The order of levels in a three-term power-law potential in three dimensions

(a) A particle in three dimensions has H = −∇² + V with V = r²/4 + r/4 − 2/r (ħ²/2m = 1). Let E(n, ℓ) be the level with n radial nodes and angular momentum ℓ ≥ 0. Place E(1, 1) among the nodeless levels E(0, ℓ).
(b) As in (a), with V = r²/2 + r/4 − 2/r.

Bounds are rounded outwards (lower ones down, upper ones up). Percentages come from the rounded numbers as printed.

(a) Sector ℓ = 1. Writing ψ = rYf(r), with Y a spherical harmonic, makes f a radial function in 5 dimensions, with ∇²f = f″ + 4f′/r and weight r⁴. Let ξ = P exp(−∫W dr) have one node. States that vanish at ξ's node form a subspace of codimension one, on which Barta's argument works on each side, so E(1, 1) ≥ inf U with U = Hξ/ξ = V + div W − W² + (2WP′ − ∇²P)/P and div W = W′ + 4W/r. W is chosen to cancel the pole, and primes mean d/dr. Take P = r − 15/8 and W = r/2 + 31/240. Then
  2WP′ − ∇²P = r + 31/120 − 4/r = (1 + 32/(15r))(r − 15/8)
  V + div W − W² = 29r/240 + 143039/57600 − 89/(60r)
  U = 29r/240 + 200639/57600 + 13/(20r)
  r(U − 161/40) = 29r²/240 − 31201r/57600 + 13/20 = (29/240)(r − 9/4)² + 119r/57600 + 49/1280 ≥ 0
so E(1, 1) ≥ 161/40 = 4.025.

Take φ = r^(3/2) e^(−2r) and the orthogonal χ = (r − 2)φ. Matrix elements are taken as (g, Hh) = ∫(g′h′ + Vgh). Averaging over the normalized φ², ⟨rⁿ⁺¹⟩/⟨rⁿ⟩ = (n + 8)/4, so ⟨1/r²⟩ = 8/21, ⟨1/r⟩ = 4/7, ⟨r⟩ = 2, ⟨r²⟩ = 9/2, ⟨r³⟩ = 45/4 and ⟨r⁴⟩ = 495/16. Then
  (φ, Hφ) = ⟨r²/4 + r/4 + 4 − 8/r + 9/(4r²)⟩ = 9/8 + 1/2 + 4 − 32/7 + 6/7 = 107/56
  (φ, Hχ) = ⟨r³/4 − r²/4 + 7r/2 − 18 + 79/(4r) − 9/(2r²)⟩ = 45/16 − 9/8 + 7 − 18 + 79/7 − 12/7 = 29/112
  (χ, Hχ) = ⟨r⁴/4 − 3r³/4 + 4r² − 27r + 249/4 − 47/r + 9/r²⟩ = 495/64 − 135/16 + 18 − 54 + 249/4 − 188/7 + 24/7 = 949/448
  ‖χ‖² = ⟨r² − 4r + 4⟩ = 9/2 − 8 + 4 = 1/2
The Ritz values solve (E − 107/56)(E − 949/224) = 841/6272, so E(0, 1) ≤ 1377/448 − √((521/448)² + 841/6272) < 1.855 and E(1, 1) ≤ 1377/448 + √((521/448)² + 841/6272) < 4.293.

Sector ℓ = 2, where ψ = r²f(r) times a harmonic and the weight is r⁶. The state f = e^(−a²r²/2) has ⟨rⁿ⁺²⟩/⟨rⁿ⟩ = (n + 7)/(2a²) and ⟨r⟩ = 16/(5√π·a), and kinetic energy 7a²/2. So ⟨H⟩ = 7a²/2 + 7/(8a²) + 4/(5√π·a) − 32a/(15√π), which has a minimum near a = 0.788, and a = 3/4 gives E(0, 2) ≤ 63/32 + 14/9 + 16/(15√π) − 8/(5√π) < 3.224.

Sector ℓ = 3, where ψ = r³f(r) times a harmonic and the weight is r⁸. Here H ≥ inf U with U = V + div W − W² and div W = W′ + 8W/r. For W = r/2 + 1/4,
  div W = 9/2 + 2/r and W² = r²/4 + r/4 + 1/16
  U = 71/16
so E(0, 3) ≥ 71/16 > 4.437.

So E(0, 2) < E(1, 1) < E(0, 3), with 4.025 ≤ E(1, 1) ≤ 4.293, a width of 12% of its numerical height above E(0, 1). Numerically (uncertified), E(1, 1) ≈ 4.1408, E(0, 1) ≈ 1.8132, E(0, 2) ≈ 3.1998 and E(0, 3) ≈ 4.4375.

(b) Sector ℓ = 1. Writing ψ = rYf(r), with Y a spherical harmonic, makes f a radial function in 5 dimensions, with ∇²f = f″ + 4f′/r and weight r⁴. The isotonic potential V₀ = 49r²/100 − 36/(25r²) has levels eₙ = (7/10)(4n + 19/5). Since
  r²(V − V₀ + 9/25) = r⁴/100 + r³/4 + 9r²/25 − 2r + 36/25 = (r − 6/5)²(r²/100 + 137r/500 + 1) + 2r²/625 + 17r/3125 ≥ 0
min–max gives E(1, 1) ≥ 273/50 − 9/25 = 51/10.

Take φ = r^(3/2) e^(−5r/2) and the orthogonal χ = (r − 8/5)φ. Averaging over the normalized φ², ⟨rⁿ⁺¹⟩/⟨rⁿ⟩ = (n + 8)/5, so ⟨1/r²⟩ = 25/42, ⟨1/r⟩ = 5/7, ⟨r⟩ = 8/5, ⟨r²⟩ = 72/25, ⟨r³⟩ = 144/25 and ⟨r⁴⟩ = 1584/125. Then
  (φ, Hφ) = ⟨r²/2 + r/4 + 25/4 − 19/(2r) + 9/(4r²)⟩ = 36/25 + 2/5 + 25/4 − 95/14 + 75/56 = 3701/1400
  (φ, Hχ) = ⟨r³/2 − 11r²/20 + 117r/20 − 22 + 379/(20r) − 18/(5r²)⟩ = 72/25 − 198/125 + 234/25 − 22 + 379/28 − 15/7 = 171/3500
  (χ, Hχ) = ⟨r⁴/2 − 27r³/20 + 673r²/100 − 1693r/50 + 1213/20 − 908/(25r) + 144/(25r²)⟩ = 792/125 − 972/125 + 12114/625 − 6772/125 + 1213/20 − 908/35 + 24/7 = 33287/17500
  ‖χ‖² = ⟨r² − 16r/5 + 64/25⟩ = 72/25 − 128/25 + 64/25 = 8/25
The Ritz values solve (E − 3701/1400)(E − 33287/5600) = 29241/3920000, so E(0, 1) ≤ 48091/11200 − √((18483/11200)² + 29241/3920000) < 2.642 and E(1, 1) ≤ 48091/11200 + √((18483/11200)² + 29241/3920000) < 5.947.

Sector ℓ = 2, where ψ = r²f(r) times a harmonic and the weight is r⁶. The state f = e^(−a²r²/2) has ⟨rⁿ⁺²⟩/⟨rⁿ⟩ = (n + 7)/(2a²) and ⟨r⟩ = 16/(5√π·a), and kinetic energy 7a²/2. So ⟨H⟩ = 7a²/2 + 7/(4a²) + 4/(5√π·a) − 32a/(15√π), which has a minimum near a = 0.911, and a = 7/8 gives E(0, 2) ≤ 343/128 + 16/7 + 32/(35√π) − 28/(15√π) < 4.429.

Sector ℓ = 3, where ψ = r³f(r) times a harmonic and the weight is r⁸. Here H ≥ inf U with U = V + div W − W² and div W = W′ + 8W/r. For W = 11r/16 + 1/4,
  div W = 99/16 + 2/r and W² = 121r²/256 + 11r/32 + 1/16
  U = 7r²/256 − 3r/32 + 49/8
  U − 677/112 = 7r²/256 − 3r/32 + 9/112 = (7/256)(r − 12/7)² ≥ 0
so E(0, 3) ≥ 677/112 > 6.044.

So E(0, 2) < E(1, 1) < E(0, 3), with 5.100 ≤ E(1, 1) ≤ 5.947, a width of 27% of its numerical height above E(0, 1). Numerically (uncertified), E(1, 1) ≈ 5.7309, E(0, 1) ≈ 2.5885, E(0, 2) ≈ 4.4060 and E(0, 3) ≈ 6.0634.